A waveguide of width 4 with two bulges

x | 0 | 2 | 6 | 10 | 14 | 20
ceiling | 4 | 3 | 6 | 4 | 3 | 1
floor | 0 | −2 | −1 | −2 | −4 | −3

Two hard walls run straight between these heights, and level beyond them. Bound the eigenvalues λₙ of −∇² below the continuum.

Bounds are rounded outwards (lower ones down, upper ones up), and all levels with the potential V are rounded down. Gaps and percentages come from the printed numbers, and those over 300% keep two significant digits.

The continuum's edge is π²/16 = 0.6168503. A cross-section of width w costs at least V = π²/w², so the lowest level of −f″ + Vf is a lower bound. Trial states f(x) times the local transverse ground state instead see W = V + (π²(a² + ab + b²)/3 + (a − b)²/4)/w², where a and b are the floor's and ceiling's slopes. So every level of −f″ + Wf is an upper bound (Born–Huang).

x | w | a, b | Ww²
0 to 2 | 4 to 5 | −1, −1/2 | 19π²/12 + 1/16 = 15.69
2 to 6 | 5 to 7 | 1/4, 3/4 | 61π²/48 + 1/16 = 12.61
6 to 10 | 7 to 6 | −1/4, −1/2 | 55π²/48 + 1/64 = 11.32
10 to 14 | 6 to 7 | −1/2, −1/4 | 55π²/48 + 1/64 = 11.32
14 to 20 | 7 to 4 | 1/6, −1/3 | 37π²/36 + 1/16 = 10.21

At the energy edge − κ², the solution that decays on the left starts with f′/f = κ. By Sturm, a level lies lower exactly if f has a node or ends with f′/f < −κ. In unit steps, integrate with each step's least V at κ = 0.61, and with its largest W at κ = 0.54. The integration carries unrounded values.

to x | w there | least V | f′/f | largest W | f′/f
1 | 9/2 | 0.487 | 0.533 | 0.981 | 0.748
2 | 5 | 0.395 | 0.448 | 0.775 | 0.690
3 | 11/2 | 0.326 | 0.367 | 0.504 | 0.520
4 | 6 | 0.274 | 0.291 | 0.417 | 0.405
5 | 13/2 | 0.234 | 0.216 | 0.350 | 0.306
6 | 7 | 0.201 | 0.141 | 0.298 | 0.213
7 | 27/4 | 0.201 | 0.085 | 0.249 | 0.110
8 | 13/2 | 0.217 | 0.052 | 0.268 | 0.047
9 | 25/4 | 0.234 | 0.039 | 0.290 | 0.011
10 | 6 | 0.253 | 0.045 | 0.315 | −0.0002
11 | 25/4 | 0.253 | 0.051 | 0.315 | −0.011
12 | 13/2 | 0.234 | 0.038 | 0.290 | −0.047
13 | 27/4 | 0.217 | 0.009 | 0.268 | −0.111
14 | 7 | 0.201 | −0.035 | 0.249 | −0.214
15 | 13/2 | 0.201 | −0.082 | 0.242 | −0.385
16 | 6 | 0.234 | −0.101 | 0.284 | −0.700
17 | 11/2 | 0.274 | −0.080 | 0.337 | −2.273
18 | 5 | 0.326 | −0.001 | 0.408 | node
19 | 9/2 | 0.395 | 0.142 | 0.504 | –
20 | 4 | 0.487 | 0.324 | 0.638 | –

The first ends above −0.61 with no node, so no level is below 0.2447. The second has a node, so λ₁ ≤ 0.3253. These and finer steps give these levels, where with V only the first is a bound:

step | levels with V | with W
1 | 0.2540, 0.3283, 0.4582, 0.5733 | 0.3152, 0.4051, 0.5573
1/4 | 0.2628, 0.3402, 0.4751, 0.5892 | 0.3038, 0.3886, 0.5366
1/32 | 0.2655, 0.3440, 0.4803, 0.5939 | 0.3006, 0.3842, 0.5309

Cutting off a lead 1.5 widths down with a Robin wall of coefficient κ leaves a tail that costs at least its threshold minus κ². So λₙ is at least the smaller of that and the cut region's n-th level, which finite elements bound by Lehmann–Goerisch. The same functions, with tails that decay at the rate κ, give upper bounds. Binding is the edge minus the upper bound.

n | κ | lower | upper | binding/edge | gap/binding
1 | 0.5697 | 0.292179 | 0.292180 | 52.6% | 0.00031%
2 | 0.5007 | 0.365999 | 0.366001 | 40.7% | 0.00080%
3 | 0.3317 | 0.506767 | 0.506770 | 17.8% | 0.0027%
4 | 0.04679 | 0.6146524 | 0.6146575 | 0.36% | 0.23%

Neumann cuts at x = 0 and 20 leave level 5 at or above 0.7435, so exactly four levels lie below the edge. Of the binding energies of the first four, in steps of 1/32, V gives 108%, 109%, 124% and 1000%, and W gives 97%, 93%, 78% and nothing.